The order of the low levels of BeLiHe⁷⁺ (isosceles triangle with apex angle 120°, R = 0.8 bohr)

Two electrons move in the continuum around fixed nuclei: Li and He are each a distance R from Be, at an angle of 120°, where R = 0.8. In atomic units Ĥ = h₁ + h₂ + 1/r₁₂, with h = −∇²/2 − 3/r_Li − 4/r_Be − 2/r_He. Energies omit the nuclear repulsion, 8/0.8 + 12/0.8 + 6/1.3856 ≈ 29.330. The point group is Cs, with Li at (0.64, 0, 0), Be at (−0.14, −0.19, 0) and He at (−0.69, 0.38, 0). Levels are numbered 1¹A′, 2¹A′, … in each sector. How much of their order can be proved?

Bounds are rounded outwards (lower ones down, upper ones up). Gaps come from the printed numbers.

The states of h below −3.02 are counted by the eigenvalues above 1 of its Birman–Schwinger kernel. Expanding that in 1518 Sturmians, with a bound on the rest, shows that eigenvalue number 15 is at most 0.966, so there are only 14: 10×a′ + 4×a″. Gaussian orbitals |i⟩ approximate those, and 8×a′ + 3×a″ more allow for correlation. Bounds on their residuals prove h ≥ Σ eᵢ|i⟩⟨i| − 3.02(1 − P), where P projects on all 25. These are the main ones used below, with their radius about the centre of charge, their mean inverse distance from each kind of centre (which shows where they sit) and their e:

orbital | √⟨r²⟩ | ⟨1/r_Li⟩ | ⟨1/r_Be⟩ | ⟨1/r_He⟩ | e
1a′ | 0.474 | 1.47 | 3.82 | 1.25 | −14.470
2a′ | 0.768 | 3.01 | 1.60 | 0.95 | −9.985
3a′ | 0.891 | 0.94 | 1.58 | 2.20 | −7.933
1a″ | 0.927 | 1.09 | 1.36 | 0.96 | −6.646
4a′ | 1.1 | 1.02 | 1.33 | 1.04 | −6.060
5a′ | 1.3 | 1.09 | 0.97 | 0.95 | −4.928

Without repulsion a configuration has its bare energy, the sum of its e. A state with an electron outside P is only known to lie above −14.470 − 3.02 = −17.490, a ceiling on every bound from these orbitals. Bazley's projection restores part of the repulsion: by Cauchy–Schwarz, 1/r₁₂ is at least the operator that is (Q r₁₂ Q)⁻¹ on a set Q of configurations and 0 elsewhere, so that replacement lowers every level. Here Q holds all 625 products, and the true Ĥ in the same space gives upper bounds (20 s). Each gap is relative to the level's distance below the one-electron ion at −14.462.

level | leading configuration (uncertified) | its bare energy | lower | upper | gap
1¹A′ | (1a′)² 98% | −14.470 − 14.470 = −28.940 | −26.864 | −26.681 | 1.5%
1³A′ | 1a′ 2a′ over 99% | −14.470 − 9.985 = −24.455 | −23.301 | −23.268 | 0.37%
2¹A′ | 1a′ 2a′ 97% | −14.470 − 9.985 = −24.455 | −22.889 | −22.766 | 1.5%
2³A′ | 1a′ 3a′ over 99% | −14.470 − 7.933 = −22.403 | −21.292 | −21.257 | 0.52%
3¹A′ | 1a′ 3a′ 97% | −14.470 − 7.933 = −22.403 | −21.030 | −20.918 | 1.7%
1³A″ | 1a′ 1a″ 99% | −14.470 − 6.646 = −21.116 | −20.007 | −19.976 | 0.56%
1¹A″ | 1a′ 1a″ 97% | −14.470 − 6.646 = −21.116 | −19.843 | −19.772 | 1.3%
3³A′ | 1a′ 4a′ 98% | −14.470 − 6.060 = −20.530 | −19.510 | −19.479 | 0.62%
4¹A′ | 1a′ 4a′ 96% | −14.470 − 6.060 = −20.530 | −19.368 | −19.289 | 1.6%
5¹A′ | 1a′ 5a′ 79% | −14.470 − 4.928 = −19.398 | −18.577 | −18.530 | 1.2%
4³A′ | 1a′ 5a′ 97% | −14.470 − 4.928 = −19.398 | −18.543 | −18.505 | 0.94%

The same calculation puts every other level at −18.345 or above, so exactly 6·1 + 5·3 = 21 states lie lower, counting each level's spin and spatial degeneracy. The proved order is 1¹A′ < 1³A′ < 2¹A′ < 2³A′ < 3¹A′ < 1³A″ < 1¹A″ < 3³A′ < 4¹A′ < {5¹A′, 4³A′}, with overlapping enclosures in braces.

Separate Temple–Lehmann bounds with correlated Gaussians narrow 1¹A′ to [−26.690654, −26.690509], 1³A′ to [−23.270696, −23.270175], 2¹A′ to [−22.7758, −22.7744], 3¹A′ to [−20.9330, −20.9286] and 1³A″ to [−19.98068, −19.97923].

Where one configuration makes up at least half of both a triplet and a singlet of the same symmetry, the best of these enclosures test Hund's rule. The means are those of the pure configuration in each spin:

configuration | levels | ⟨r₁₂⟩ | ⟨1/r₁₂⟩ | singlet − triplet | lower level
1a′ 2a′ | 1³A′, 2¹A′ | 0.954, 0.771 | 1.19, 1.74 | [0.494375, 0.496296] | triplet
1a′ 3a′ | 2³A′, 3¹A′ | 0.998, 0.894 | 1.16, 1.53 | [0.3240, 0.3634] | triplet
1a′ 1a″ | 1³A″, 1¹A″ | 1.01, 0.906 | 1.17, 1.43 | [0.13623, 0.20868] | triplet
1a′ 4a′ | 3³A′, 4¹A′ | 1.09, 1.04 | 1.07, 1.32 | [0.111, 0.221] | triplet
1a′ 5a′ | 4³A′, 5¹A′ | 1.28, 1.27 | 0.912, 0.978 | [−0.072, 0.013] | undecided